Slowest relaxation of a stirred mixture of 3 species

N particles react by
2A ⇌ A + C, k = 1 forward, 2 back
2A ⇌ 2B, k = 1 forward, 1 back
2A ⇌ B + C, k = 1 forward, 2 back
2A ⇌ 2C, k = 1 forward, 4 back
A + C ⇌ 2B, k = 2 forward, 1 back
B + C ⇌ 2C, k = 1 forward, 2 back
at rates k·nn′/N, or k·n(n − 1)/N for like reactants. Bound the master equation's least nonzero decay rate Δ, over all compositions, as N → ∞.

All bounds are rounded outwards (lower ones down, upper ones up). The percentage width comes from the printed bounds.

Write dp/dt = −Hp/N. Detailed balance holds at A:B:C = 2:2:1, so H is similar to a sum of positive terms hᵢⱼ, one for each pair of particles. Two particles: H = [[8,−2,−2,−2,−8], [−2,4,−2,0,0], [−2,−2,4,0,0], [−2,0,0,3,−4], [−2,0,0,−1,12]] on AA,AC,BB,BC,CC; and H = 0 on any other pair. So a pair term has norm at most 14.685.

Upper bounds. The fractions obey a′ = −7a² + 3b² + 4bc + 8c², b′ = 3a² + 4ac − 4b² − 3bc + 2c², c′ = 4a² − 4ac + b² − bc − 10c². Near an equilibrium, linear observables are eigenfunctions up to an error of order 1/√N, so each nonzero eigenvalue x of the linearized dynamics is at least Δ. Its matrix is minus the Jacobian. For example, by composition A:B:C,
2:2:1 has [[28,−16,−24], [−16,19,−6], [−12,−3,30]]/5, x(5x² − 77x + 276) = 0, so Δ ≤ (77 − √409)/10 ≤ 5.6777.

Lower bounds. H² sums products of pair terms that coincide (≥ 0), share one particle (T) or are disjoint (R ≥ 0). If T + tR ≥ κH for n particles and some fixed t, averaging over the n-subsets of N particles gives T + tR(n − 3)/(N − 3) ≥ κH(N − 2)/(n − 2). For large N the left side is at most H², so Δ ≥ κ/(n − 2). For n = 3, κ is the least generalized eigenvalue away from the zero mode. On the class of connected states on which H acts:
AAA,AAB,AAC,ABB,ABC,ACC,BBB,BBC,BCC,CCC: H = [[24,0,−4,−2,−2,−8,0,0,0,0], [0,8,0,0,−2,0,−6,−4,−8,0], [−6,0,16,−2,0,−4,0,−2,−4,−24], [−6,0,−4,4,0,0,0,0,0,0], [−6,−2,0,0,7,−4,−6,0,0,0], [−6,0,−2,0,−1,20,0,−2,0,0], [0,−2,0,0,−2,0,12,0,0,0], [0,−2,−2,0,0,−4,0,10,−4,0], [0,−2,−2,0,0,0,0,−2,18,−12], [0,0,−2,0,0,0,0,0,−2,36]], T = [[396,4,−96,−28,−40,−176,12,24,16,96], [12,12,24,0,2,24,−48,−28,−40,96], [−144,12,216,−16,12,−64,0,−16,−52,−744], [−84,0,−32,12,8,48,0,8,16,96], [−120,2,24,8,40,−16,−66,8,0,0], [−132,6,−32,12,−4,256,6,−44,8,0], [12,−16,0,0,−22,8,96,0,0,0], [36,−14,−16,4,4,−88,0,70,−52,48], [12,−10,−26,4,0,8,0,−26,182,−468], [12,4,−62,4,0,0,0,4,−78,876]], κ = −3.952
That proves nothing.

Lower bounds on Δ as n grows. Knabe's version uses only the n-particle gap ε and the pair term's norm, and the other columns are κ/(n − 2):
n | largest matrix | gap ε of H ≥ | Knabe (ε − 14.685)/(n − 2) | t = 0 | t = 1 | t = 100 | seconds
3 | 10 | 2.696 | none | fails (≈ −4.0) | fails (≈ −4.0) | fails (≈ −4.0) | 0.01
4 | 15 | 6.932 | none | fails (≈ −1.4) | 0.0747 | 4.14 | 0.02
5 | 21 | 12.48 | none | fails (≈ −0.018) | 1.99 | 5.659 | 0.03
7 | 36 | 27.94 | 2.651 | 1.17 | 4.36 | 5.6688 | 0.03
10 | 66 | 49.82 | 4.39 | 1.82 | 5.28 | 5.6726 | 0.04
15 | 136 | 78.32 | 4.895 | 2.24 | 5.44 | 5.6747 | 0.09
25 | 351 | 135.1 | 5.23 | 2.53 | 5.55 | 5.6760 | 0.6

So 5.6760 ≤ Δ ≤ 5.6777, a width of 0.030% of the upper bound. A worst state (uncertified) at n = 25, t = 100 has mean composition 39:40:21%, against 40:40:20% for the best equilibrium above.